Positive kernels for the spin-½ chain with Heisenberg couplings 1/r³ and short-range Ising bonds

Each site n ∈ ℤ has a spin Sₙ of length ½ (ħ = 1), and

H = Σₙ Σᵣ J(r) Sₙ·Sₙ₊ᵣ + Σₙ [SᶻₙSᶻₙ₊₁],

with J(r) = 1/r³ for every r ≥ 1. Bound the ground-state energy per site, e, with no cut-off on the range.

Bounds are rounded outwards (lower ones down, upper ones up), and each term of a lower bound, such as the self-energy, is rounded down. Gaps and percentages come from the printed numbers.

For a block of ℓ adjacent spins with total spin T, let Q(ℓ) = T² ≥ 0. Summed over positions, it holds each pair at distance r < ℓ with weight 2(ℓ − r), and each Sₙ² with weight ℓ. Since J = 1, 1/8, 1/27, 1/64, 1/125, 1/216, … is convex, the numbers a(ℓ) = [J(ℓ − 1) − 2J(ℓ) + J(ℓ + 1)]/2 are positive: a(4) ≈ 0.00689, a(5) ≈ 0.00213, a(6) ≈ 0.000828, a(7) ≈ 0.000376, …. Per site, the sum of a(ℓ)Q(ℓ) over ℓ ≥ 4 is ½G(0) Sₙ² + Σᵣ G(r) Sₙ·Sₙ₊ᵣ, where G equals J for r ≥ 3 and continues inwards along a straight line, G(2) = 101/1728, G(1) = 23/288 and G(0) = 175/1728. G is called a positive kernel because this operator is nonnegative. Odd blocks have half-integer spin and Q ≥ 3/4, so it is even at least (3/4)[a(5) + a(7) + …] ≥ 0.0020.

Taking that operator out of H leaves J − G = 265/288 at r = 1 and 115/1728 at r = 2, the short-range terms, and the self-energy −(175/3456) Sₙ² = −175/4608. Apart from that constant, this is the sum of the translates of

K = (265/576) (S₁·S₂ + S₂·S₃) + (115/1728) S₁·S₃ + (1/2) (Sᶻ₁Sᶻ₂ + Sᶻ₂Sᶻ₃),

and so at least K's lowest level per site. The sectors of K begin at −0.6277 for total Sᶻ = ±½ (3 states) and 3433/6912 ≈ 0.497 for ±3/2 (1). So e ≥ −0.6277 − 0.038 + 0.002 = −0.6637.

A matrix-product state of bond dimension 24, with blocks of over 49 spins bounded piecewise by Cauchy–Schwarz, gives e ≤ −0.596. It has ⟨Q(4)⟩ = 0.93, ⟨Q(5)⟩ = 1.19, ⟨Q(6)⟩ = 1.16, ⟨Q(7)⟩ = 1.40 and ⟨Q(12)⟩ = 1.81. Its Σ a(ℓ)[⟨Q(ℓ)⟩ − min Q(ℓ)] over 4 ≤ ℓ ≤ 49 is 0.0092, which is 14% of the gap from −0.596 down to −0.6637.

Using only blocks with ℓ ≥ 6 gives G(0), …, G(4) ≈ 0.0249, 0.0215, 0.0181, 0.0147, 0.01137, so J − G ≈ 0.9785, 0.1069, 0.0223, 0.0043. Sharing each remaining term unevenly among its copies on five spins gives

K = 0.2 S₁·S₂ + 0.28925 S₂·S₃ + 0.28925 S₃·S₄ + 0.2 S₄·S₅ + 0.1069 S₂·S₄ + 0.01115 S₁·S₄ + 0.01115 S₂·S₅ + 0.0043 S₁·S₅ + 0.1 Sᶻ₁Sᶻ₂ + 0.4 Sᶻ₂Sᶻ₃ + 0.4 Sᶻ₃Sᶻ₄ + 0.1 Sᶻ₄Sᶻ₅.

The sectors of K begin at −0.6160 for total Sᶻ = ±½, −0.297 for ±3/2 and 0.528 for ±5/2. So e ≥ −0.6160 − 0.0094 (self-energy) + 0.0004 (odd blocks) − 0.0001 (rounding of the couplings) = −0.6251.

Below, couplings that fit in a cluster are bounded by minimizing over density matrices with equal left and right marginals. The longer ones are each set to their least value, −0.75 J(r), or absorbed in a kernel that equals J at those distances. It is the straight line, or an optimized one that may hold any squares of weighted sums of 25 adjacent spins and reweight the odd blocks. A gap is the distance to −0.596 as a fraction of |e| ≈ 0.596.

spins | ΣJ beyond the cluster | bond by bond | gap | straight line | gap | optimized | gap | its time
3 | 0.077 | −0.710 | 19% | −0.6637 | 11% | −0.663 | 11% | 0.1 s
4 | 0.040 | −0.700 | 17% | −0.663 | 11% | −0.663 | 11% | 0.2 s
5 | 0.024 | −0.640 | 7.4% | −0.624 | 4.7% | −0.624 | 4.7% | 0.2 s
6 | 0.016 | −0.638 | 7.0% | −0.624 | 4.7% | −0.623 | 4.5% | 0.3 s
7 | 0.012 | −0.619 | 3.9% | −0.611 | 2.5% | −0.611 | 2.5% | 0.5 s
8 | 0.0088 | −0.618 | 3.7% | −0.611 | 2.5% | −0.611 | 2.5% | 3 s

Altogether −0.611 ≤ e ≤ −0.596. The lower bound comes from the table's optimized entry for eight spins, by a separate certificate that is not printed. On eight spins the optimized kernel leaves a gap of 0.015, 1.5 times smaller than the 0.022 from bounding far bonds one by one. The kernels there, and the uncertified means of Sₙ·Sₙ₊ᵣ, are:

r | J | straight-line G | optimized G | mean with the optimized G | in the trial state
0 | – | 0.0066 | 0.0068 | – | –
1 | 1.0 | 0.0060 | 0.0062 | −0.438 | −0.421
2 | 0.13 | 0.0054 | 0.0057 | 0.204 | 0.201
3 | 0.037 | 0.0049 | 0.0050 | −0.197 | −0.175
4 | 0.016 | 0.0043 | 0.0045 | 0.165 | 0.149
5 | 0.0080 | 0.0037 | 0.0039 | −0.197 | −0.143
6 | 0.0046 | 0.0031 | 0.0033 | 0.204 | 0.135
7 | 0.0029 | 0.0025 | 0.0027 | −0.438 | −0.133